The lowest σ level of OLi¹⁰⁺ at R = 0.27, by local energies

In atomic units and in the 3D continuum, one electron has h = −∇²/2 − 8/r₁ − 3/r₂, with the two centres fixed 0.27 apart. Bound its lowest energy E.

Final and intermediate bounds are rounded outwards (lower ones down, upper ones up), with their coefficients and those of P rounded in the safe direction. Gaps come from the printed bounds.

1. The united atom. Giving the centres 8/11 and 3/11 of the kinetic energy makes h an average of two atoms of charge 11: E ≥ −11²/2 = −60.5.

2. Separation. Put ξ = (r₁ + r₂)/0.27, η = (r₂ − r₁)/0.27, x = (1 − η)/2 and ψ = (ξ + c)^σ·e^(βη − pξ)P(x), with σ = 2.97/(2p) − 1. Then hψ/ψ + 2p²/0.27² = (GP/P − f)/(2r₁r₂), where y = 1/(ξ + c),
f = σ[2pc + σ + 1 − 2(p(c² − 1) + cσ)y + (σ − 1)(c² − 1)y²] and GP = x(1 − x)(4(p² − β²)P + 4βP′ − P″) + (1 − 2x)((2β − 1.35)P − P′).
By Barta's inequality, P > 0 and GP ≥ P·max f prove that h is at least −2p²/R², with R the distance between the centres. P comes from the power series, and a polynomial is nonnegative on [0, 1] if its coefficients' running sums are.
At p = 1.29, σ = 2.97/2.58 − 1 ≈ 0.15116, and c = 0.95 gives f ≤ 0.545 − 0.005y + 0.013y² ≤ 0.546 for 0 < y ≤ 1/1.95.
With β = 0.7, P = 1 − 0.5x + 0.6x² has GP − 0.546P = 0.004 + 0.0444x + 1.0678x² + 1.74604x³ − 2.81784x⁴, with running sums 0.004, 0.0484, 1.1162, 2.86224, 0.0444.
So E ≥ −2·1.29²/0.27² = −3698/81 ≥ −45.6544.
At p = 1.26, σ = 2.97/2.52 − 1 ≈ 0.17857, and c = 0.94 gives f ≤ 0.6335 − 0.0075y + 0.0171y² ≤ 0.6342 for 0 < y ≤ 1/1.94.
With β = 0.6, P = 1 − 0.785x + 0.593x² − 0.131x³ + 0.105x⁴ has GP − 0.6342P = 0.0008 − 0.000003x + 0.0018054x² + 0.0055614x³ + 0.3744294x⁴ + 0.1823544x⁵ − 0.515592x⁶, with running sums 0.0008, 0.000797, 0.0026024, 0.0081638, 0.3825932, 0.5649476, 0.0493556.
So E ≥ −2·1.26²/0.27² = −392/9 ≥ −43.5556.
At p = 1.2577, σ = 2.97/2.5154 − 1 ≈ 0.18073, and c = 0.94 gives f ≤ 0.64072 − 0.00848y + 0.01724y² ≤ 0.64093 for 0 < y ≤ 1/1.94.
With β = 0.6, P = 1 − 0.791x + 0.5831x² − 0.1396x³ + 0.0951x⁴ + 0.0068x⁵ has GP − 0.64093P = 0.00007 + 0.00006279x + 0.00074696344x² + 0.000096409556x³ + 0.000976261468x⁴ + 0.542826237452x⁵ − 0.511103041228x⁶ − 0.033233212688x⁷, with running sums 0.00007, 0.00013279, 0.00087975344, 0.000976162996, 0.001952424464, 0.544778661916, 0.033675620688, 0.000442408.
So E ≥ −2·1.2577²/0.27² ≥ −43.3967.
At p = 1.2565, σ = 2.97/2.513 − 1 ≈ 0.18185, and c = 0.94 gives f ≤ 0.64451 − 0.00897y + 0.01732y² ≤ 0.64451 for 0 < y ≤ 1/1.94.
With β = 0.5, P = 1 − 0.9946x + 0.7564x² − 0.2774x³ + 0.1308x⁴ − 0.0197x⁵ + 0.0124x⁶ has GP − 0.64451P = 0.00009 + 0.000308646x − 0.0003034514x² + 0.000617993x³ + 0.0002163798x⁴ + 0.0000038328x⁵ + 0.0405451415x⁶ + 0.0304969249x⁷ − 0.0659080956x⁸, with running sums 0.00009, 0.000398646, 0.0000951946, 0.0007131876, 0.0009295674, 0.0009334002, 0.0414785417, 0.0719754666, 0.006067371.
So E ≥ −2·1.2565²/0.27² ≥ −43.3140.

3. A trial state. Take e^(−1.2ξ)Y with Y = 1 + 0.9η + 0.5η². The volume element is (ξ² − η²)dξ dη. So for charges Z₁ and Z₂ and a decay rate w in ξ, ⟨h⟩ = 2⟨w²(ξ² − 1) + (1 − η²)Y′²/Y² − R(Z₁ + Z₂)ξ − R(Z₁ − Z₂)η⟩/(R²⟨ξ² − η²⟩), with separate averages over ξ and η. The weight e^(−2.4ξ) on ξ > 1 gives ⟨ξ⟩ = 17/12 and ⟨ξ²⟩ = 157/72. Also
Y² = 1 + 1.8η + 1.81η² + 0.9η³ + 0.25η⁴ and (1 − η²)Y′² = 0.81 + 1.8η + 0.19η² − 1.8η³ − η⁴.
The weight Y² has mean 124/75 on |η| < 1, and gives ⟨η⟩ = 117/248, ⟨η²⟩ = 1919/4340 and ⟨(1 − η²)Y′²/Y²⟩ = 101/248. So
⟨h⟩ ≈ 2(1.2²·1.180556 + 0.4072581 − 2.97·1.416667 − 1.35·0.4717742)/(0.27²(2.180556 − 0.4421659)), and ⟨h⟩ ≤ −43.1968.

Result: −43.3140 ≤ E ≤ −43.1968. Relative to the trial state's total binding, 43.1968, the gaps are 40.1% (united atom), 5.7% (P of degree 2), 0.83% (P of degree 4), 0.46% (P of degree 5) and 0.27% (P of degree 6). Numerical separation gives −43.2843 (uncertified), 0.0297 above the lower bound and 0.0875 below the upper. At p = 1.2565, the best functions of ξ and η would have max f ≈ 0.643940 and min GP/P ≈ 0.645821 (uncertified), where the proof has 0.64451 for both.
With the centres' own energy 24/0.27, the total lies between 45.5748 and 45.6921, at least 77.5748 above the separated limit −32.

Second case. One electron has h = −∇²/2 − 8/r₁ − 3/r₂, with the two centres fixed 0.41 apart.

1. The united atom. As in the last case.

2. Separation. Put ξ = (r₁ + r₂)/0.41, η = (r₂ − r₁)/0.41, x = (1 − η)/2 and ψ = (ξ + c)^σ·e^(βη − pξ)P(x), with σ = 4.51/(2p) − 1. Then hψ/ψ + 2p²/0.41² = (GP/P − f)/(2r₁r₂), where y = 1/(ξ + c),
f = σ[2pc + σ + 1 − 2(p(c² − 1) + cσ)y + (σ − 1)(c² − 1)y²] and GP = x(1 − x)(4(p² − β²)P + 4βP′ − P″) + (1 − 2x)((2β − 2.05)P − P′).
At p = 1.89, σ = 4.51/3.78 − 1 ≈ 0.19312, and c = 0.95 gives f ≤ 0.924 + 0.001y + 0.016y² ≤ 0.929 for 0 < y ≤ 1/1.95.
With β = 1, P = 1 − 0.98x + 1.36x² has GP − 0.929P = 0.001 + 0.02782x + 1.159528x² + 13.330856x³ − 13.992224x⁴, with running sums 0.001, 0.02882, 1.188348, 14.519204, 0.52698.
So E ≥ −2·1.89²/0.41² ≥ −42.4998.
At p = 1.833, σ = 4.51/3.666 − 1 ≈ 0.23022, and c = 0.94 gives f ≤ 1.0766 − 0.0014y + 0.0207y² ≤ 1.0814 for 0 < y ≤ 1/1.94.
With β = 1.1, P = 1 − 0.94x + 0.79x² − 0.15x³ + 0.25x⁴ has GP − 1.0814P = 0.0086 − 0.000928x + 0.04105536x² + 0.04794188x³ + 3.10856736x⁴ − 1.0351776x⁵ − 2.149889x⁶, with running sums 0.0086, 0.007672, 0.04872736, 0.09666924, 3.2052366, 2.170059, 0.02017.
So E ≥ −2·1.833²/0.41² ≥ −39.9749.
At p = 1.827, σ = 4.51/3.654 − 1 ≈ 0.23426, and c = 0.94 gives f ≤ 1.0938 − 0.0035y + 0.0209y² ≤ 1.0976 for 0 < y ≤ 1/1.94.
With β = 1.2, P = 1 − 0.748x + 0.591x² − 0.042x³ + 0.187x⁴ + 0.121x⁵ has GP − 1.0976P = 0.0004 + 0.0005208x − 0.000551168x² + 0.008606924x³ − 0.005757428x⁴ + 4.460743364x⁵ − 3.489753256x⁶ − 0.918597636x⁷, with running sums 0.0004, 0.0009208, 0.000369632, 0.008976556, 0.003219128, 4.463962492, 0.974209236, 0.0556116.
So E ≥ −2·1.827²/0.41² ≥ −39.7137.
At p = 1.8235, σ = 4.51/3.647 − 1 ≈ 0.23663, and c = 0.943 gives f ≤ 1.10644 − 0.01002y + 0.02001y² ≤ 1.10659 for 0 < y ≤ 1/1.943.
With β = 1.1, P = 1 − 0.9566x + 0.7383x² − 0.2042x³ + 0.1669x⁴ + 0.0359x⁵ + 0.0551x⁶ has GP − 1.10659P = 0.00001 + 0.000242994x + 0.0003820336x² + 0.0004518721x³ + 0.0008611465x⁴ + 0.0010804189x⁵ + 1.807222112x⁶ − 1.3087263072x⁷ − 0.4661795559x⁸, with running sums 0.00001, 0.000252994, 0.0006350276, 0.0010868997, 0.0019480462, 0.0030284651, 1.8102505771, 0.5015242699, 0.035344714.
So E ≥ −2·1.8235²/0.41² ≥ −39.5616.

3. A trial state. Take e^(−1.73ξ)Y with Y = 1 + 1.3η + 1.3η² + 0.7η³. The weight e^(−3.46ξ) on ξ > 1 gives ⟨ξ⟩ = 223/173 and ⟨ξ²⟩ = 52229/29929. Also
Y² = 1 + 2.6η + 4.29η² + 4.78η³ + 3.51η⁴ + 1.82η⁵ + 0.49η⁶ and (1 − η²)Y′² = 1.69 + 6.76η + 10.53η² + 4.16η³ − 7.81η⁴ − 10.92η⁵ − 4.41η⁶.
The weight Y² has mean 3.202 on |η| < 1, and gives ⟨η⟩ = 3124/4803, ⟨η²⟩ ≈ 0.54566095 and ⟨(1 − η²)Y′²/Y²⟩ = 1504/1601. So
⟨h⟩ ≈ 2(1.73²·0.7450967 + 0.93941287 − 4.51·1.2890173 − 2.05·0.65042682)/(0.41²(1.7450967 − 0.54566095)), and ⟨h⟩ ≤ −39.4537.

Result: −39.5616 ≤ E ≤ −39.4537. Relative to the trial state's total binding, 39.4537, the gaps are 53.3% (united atom), 7.7% (P of degree 2), 1.3% (P of degree 4), 0.66% (P of degree 5) and 0.27% (P of degree 6). Numerical separation gives −39.4897 (uncertified). At p = 1.8235, the best functions of ξ and η would have max f ≈ 1.106058 and min GP/P ≈ 1.113281 (uncertified), where the proof has 1.10659 for both.
With the centres' own energy 24/0.41, the total lies between 18.9749 and 19.0829, at least 50.9749 above the separated limit −32.